Lower bounds from smaller clusters, for charges (+2, +2, −1, −2, −1) of masses (∞, 10, 1.5, 1.5, 1) in a plane

Five point charges move in a continuous plane, with H = Σ pᵢ²/2mᵢ + Σᵢ<ⱼ qᵢqⱼ/rᵢⱼ and ħ = 1. Particles 1 to 5 have charges +2, +2, −1, −2, −1 and masses ∞, 10, 1.5, 1.5, 1. E is the bottom of the spectrum. Labels such as 13 name groups of particles. Bound E by splitting H.

Bounds are rounded outwards (lower ones down, upper ones up), with each ν in the sums over pairs rounded down. Gaps, and percentages of them, come from the printed numbers.

If H is split into pieces, E is at least the sum of their ground energies. An attraction −g/r with kinetic energy νk²/2, where the momentum k is conjugate to the separation, has the ground energy −2g²/ν. An isolated pair has ν = 1/mᵢ + 1/mⱼ:
attracting pairs | g | ν | energy alone
13 | 2 | 2/3 | −12
14 | 4 | 2/3 | −48
15 | 2 | 1 | −8
23 | 2 | 23/30 | −10.43
24 | 4 | 23/30 | −41.74
25 | 2 | 1.1 | −80/11

Drop the repulsions (12, 34, 35, 45) and divide each particle's kinetic energy equally among its attractions. Rounded down, the pairs get ν₁₃ = ν₁₄ = 1/3; ν₁₅ = 0.5; ν₂₃ = ν₂₄ = 11/30; ν₂₅ = 8/15, so E ≥ −2[4/(1/3) + 16/(1/3) + 4/0.5 + 4/(11/30) + 16/(11/30) + 4/(8/15)] ≥ −260.10. Better, particle 2 gives all to 24; 3 gives 0.5 to 13 and 0.5 to 23; 4 gives 0.58 to 14 and 0.42 to 24; 5 gives 0.5 to 15 and 0.5 to 25. Then ν₁₃ = ν₂₃ = 1/3; ν₁₄ = 0.3866; ν₁₅ = ν₂₅ = 0.5; ν₂₄ = 0.38, and E ≥ −2[2 × 4/(1/3) + 16/0.3866 + 2 × 4/0.5 + 16/0.38] ≥ −246.99.

Any combination Σcₙpₙ with cⱼ − cᵢ = 1 (and c₁ = 0) is conjugate to the separation of i and j. A semidefinite program picks
k₁₃ = 0.068p₂ + p₃ + 0.029p₄ + 0.024p₅, ν₁₃ = 0.375
k₁₄ = 0.234p₂ + 0.078p₃ + p₄ + 0.072p₅, ν₁₄ = 0.454
k₁₅ = 0.031p₂ + 0.012p₃ + 0.013p₄ + p₅, ν₁₅ = 0.532
k₂₃ = −0.152p₂ + 0.848p₃ − 0.052p₄ − 0.034p₅, ν₂₃ = 0.394
k₂₄ = −0.348p₂ − 0.092p₃ + 0.652p₄ − 0.083p₅, ν₂₄ = 0.493
k₂₅ = −0.082p₂ − 0.021p₃ − 0.028p₄ + 0.918p₅, ν₂₅ = 0.546
To three decimals, Σνk² is 0.1p₂² + 0.666p₃² + 0.665p₄² + 0.999p₅² − 0.001p₂·p₄ − 0.001p₃·p₄, and twice the kinetic energy is 0.1p₂² + 0.667p₃² + 0.667p₄² + p₅². Unrounded, the latter minus the former is positive semidefinite. So E ≥ −2[4/0.375 + 16/0.454 + 4/0.532 + 4/0.394 + 16/0.493 + 4/0.546] ≥ −206.73.

A triple can also keep part of a repulsion. Each takes a positive part of the kinetic form, which fixes its three ν (rounded here, with their shares of the isolated values; the rest of each is spent in triples that lack that pair). Its energy is at least inf (hφ)/φ for its Hamiltonian h and any φ > 0 (Barta). Here log φ is a polynomial of 255 terms in compactified distances, and Bernstein expansions verify the infimum. With optimized shares:
134: potential −1.14/r₁₃ − 0.72/r₁₄ + 1.08/r₃₄, with ν₁₃ = 0.22672 (34%), ν₁₄ = 0.09584 (14%), ν₃₄ = 0.21128 (16%). Its pair 13 alone would have −11.46, and the triple is above −11.624.
135: potential −0.26/r₁₃ − 0.34/r₁₅ + 0.34/r₃₅, with ν₁₃ = 0.05712 (8.6%), ν₁₅ = 0.09117 (9.1%), ν₃₅ = 0.09905 (5.9%). Its pair 15 alone would have −2.536, and the triple is above −2.583.
145: potential −0.6/r₁₄ − 1.38/r₁₅ + 1.12/r₄₅, with ν₁₄ = 0.07924 (12%), ν₁₅ = 0.38213 (38%), ν₄₅ = 0.35372 (21%). Its pair 15 alone would have −9.967, and the triple is above −10.094.
234: potential −0.9/r₂₃ − 0.56/r₂₄ + 0.92/r₃₄, with ν₂₃ = 0.20159 (26%), ν₂₄ = 0.08204 (11%), ν₃₄ = 0.07046 (5.3%). Its pair 23 alone would have −8.036, and the triple is above −8.183.
235: potential −0.48/r₂₃ − 0.64/r₂₅ + 0.66/r₃₅, with ν₂₃ = 0.1077 (14%), ν₂₅ = 0.1820 (17%), ν₃₅ = 0.1388 (8.3%). Its pair 25 alone would have −4.501, and the triple is above −4.575.
245: potential −0.48/r₂₄ − 1.04/r₂₅ + 0.88/r₄₅, with ν₂₄ = 0.07185 (9.4%), ν₂₅ = 0.30256 (28%), ν₄₅ = 0.15596 (9.4%). Its pair 25 alone would have −7.150, and the triple is above −7.265.
123: potential −0.6/r₁₃ − 0.62/r₂₃ + 0.44/r₁₂, with ν₁₃ = 0.2151 (32%), ν₂₃ = 0.2332 (30%), ν₁₂ = 0.0004 (0.40%). Its pair 13 alone would have −3.347, and the triple is above −5.757.
124: potential −2.68/r₁₄ − 2.96/r₂₄ + 3.52/r₁₂, with ν₁₄ = 0.4554 (68%), ν₂₄ = 0.5334 (70%), ν₁₂ = 0.0180 (18%). Its pair 24 alone would have −32.85, and the triple is above −36.598.
125: potential −0.28/r₁₅ − 0.32/r₂₅ + 0.04/r₁₂, with ν₁₅ = 0.1906 (19%), ν₂₅ = 0.1974 (18%), ν₁₂ = 0.0001 (0.10%). Its pair 25 alone would have −1.037, and the triple is above −2.792.
So E ≥ −11.624 − 2.583 − 10.094 − 8.183 − 4.575 − 7.265 − 5.757 − 36.598 − 2.792 ≥ −89.48.

From above, 300 correlated Gaussians give E ≤ −71.04, in ball arithmetic. Relative to that energy:
pieces | E ≥ | gap | seconds
pairs, equal shares | −260.10 | 266% | –
pairs, tuned shares | −246.99 | 248% | –
pairs, mixed momenta | −206.73 | 191% | 0.05
triples | −89.48 | 26% | 440
Thus −89.48 ≤ E ≤ −71.04, from the row for triples. Triples close 86% of the gap that pairs leave.

The rest is uncertified. The triples' own trial energies add up to −88.00, so up to about 8.0% of their gap comes from bounding them, and the rest from the splitting. With the repulsions dropped, the best triples would give about −193. In the Gaussian state the repulsion is 35.4 (12), 14.9 (34), 4.13 (35) and 10.0 (45), or 47% of the pairs' gap of 135.69. Each triple's mean in that state exceeds its bound. The last column is the loss, relative to |E|, of the best splitting without that triple and its copies.
triple | mean | excess, over all copies | loss without it
134 | −8.235 | 3.389 | 4.9%
135 | −1.805 | 0.778 | under 0.5%
145 | −7.585 | 2.509 | 3.7%
234 | −4.616 | 3.567 | 4.1%
235 | −3.069 | 1.506 | 0.89%
245 | −4.737 | 2.528 | 2.7%
123 | −4.299 | 1.458 | 1.9%
124 | −34.570 | 2.028 | 72%
125 | −2.135 | 0.657 | under 0.5%

The relaxations' optimal ⟨1/r⟩, beside the Gaussian state's:
pairs | coupling | pairs' optimum | triples' optimum | Gaussians
12 | +4 | dropped | 7.4 | 8.85
13 | −2 | 21.3 | 12 | 9.61
14 | −4 | 35.2 | 19 | 20.2
15 | −2 | 15.0 | 8.9 | 5.82
23 | −2 | 20.3 | 11 | 9.28
24 | −4 | 32.5 | 17 | 16.2
25 | −2 | 14.7 | 8.8 | 5.78
34 | +2 | dropped | 3.8 | 7.47
35 | +1 | dropped | 3.3 | 4.13
45 | +2 | dropped | 3.2 | 5.02